C–H stretches of oxirane with 2 quanta

In oxirane (SMILES C1CO1), take 2 C–H bonds that share their C atom, namely those of one CH₂ group, and no other motion. With Δrᵢ a bond's extension and Morse parameters a = 1.95 Å⁻¹, let xᵢ = aᵢΔrᵢ ∈ ℝ, pᵢ = −i∂/∂xᵢ and yᵢ = 1 − exp(−xᵢ). Masses, angles and B3LYP/def2-SVP force constants, rounded, give in cm⁻¹

H = 68.9(p₁² + p₂²) − 4.5p₁p₂ + 35500(y₁² + y₂²) + 430y₁y₂.

With eigenvalues E₀ ≤ E₁ ≤ … counted by multiplicity, enclose the cluster E₃ to E₅, in which the bonds share 2 quanta. All claims are about this model, not about experiment.

Bounds, including derived ones and the highest Ritz value, are rounded outwards (lower ones down, upper ones up), and the fraction paid for each cross term is rounded up. Percentages come from the printed numbers.

Uncoupled, the Morse levels are 3127.907(v + ½) − 68.9(v + ½)². In products of those states the cluster's diagonal energies are 8936.9 for |20⟩, |02⟩; 9075.5 for |11⟩. Moving one quantum gives elements such as ⟨20|H|11⟩ = −53.0; for harmonic bonds 1 and 2 with a single quantum it would be −2.25·22.70 + 215/22.70 = −41.6, where 22.70 is √(35500/68.9). The eigenvalues of this block are the usual local-mode estimate, and are not bounds.

To count levels, pay for each cross term out of its two squares (2|ab| ≤ a² + b²). That leaves 0.967 of the pᵢ² terms and 0.993 of the yᵢ² terms, so H is at least a sum of Morse oscillators with levels 3065.079(v + ½) − 66.6263(v + ½)². It gives E₃ ≥ 8762.1, which is 139 too low. But it has just 6 states with at most 2 quanta, and the lowest of the others, |03⟩, proves E₆ ≥ 11427.4.

That is 2319 above the highest Ritz value in those 6 products, 9108.52, so Temple's inequality, with that Ritz vector's variance, gives E₅ ≥ 9103.25. For the other levels it would divide by spacings inside the cluster. Lehmann's method needs only the outer gap: if (H − λ)(H − 11427.4) is negative on a j-dimensional space, then E_(6−j) > λ. The table gives the distance between Lehmann's and Ritz's bounds before rounding, for three levels and for the widest in the cluster, which is also given relative to the cluster's spread of 205.

quanta in the basis | functions | E₀ | E₃ | E₅ | widest | widest/spread | time
≤ 2 | 6 | 0.037 | 4.1 | 5.3 | 5.3 | 2.6% | 20 ms
≤ 4 | 15 | 0.00026 | 0.78 | 0.43 | 0.78 | 0.38% | 20 ms
≤ 6 | 28 | 4.5×10⁻⁶ | 0.011 | 0.0071 | 0.011 | 0.0054% | 30 ms
≤ 8 | 45 | 2.2×10⁻⁷ | 0.00027 | 0.00022 | 0.00029 | 0.00014% | 30 ms

The best enclosures are 3093.09508 ≤ E₀ ≤ 3093.09509 and the following. The last column is the Ritz state's weight on products with all quanta in one bond, uncertified.

level | enclosure | block's eigenvalue | which is | weight
E₃ | [8901.01266, 8901.01294] | 8902.69 | too high | 0.84
E₄ | [8936.92891, 8936.92921] | 8938.62 | too high | 1.00
E₅ | [9106.39301, 9106.39324] | 9108.06 | too high | 0.16

The same calculation encloses the lower clusters. The lowest 2 levels of a cluster span [77.768, 77.769] with 1 quantum and [35.915, 35.917] with 2. So for these C–H bonds the span provably shrinks from 1 to 2 quanta.

Gaps and ratios use the printed bounds unless stated. Intermediate decimals and uncertified values are each rounded from full precision.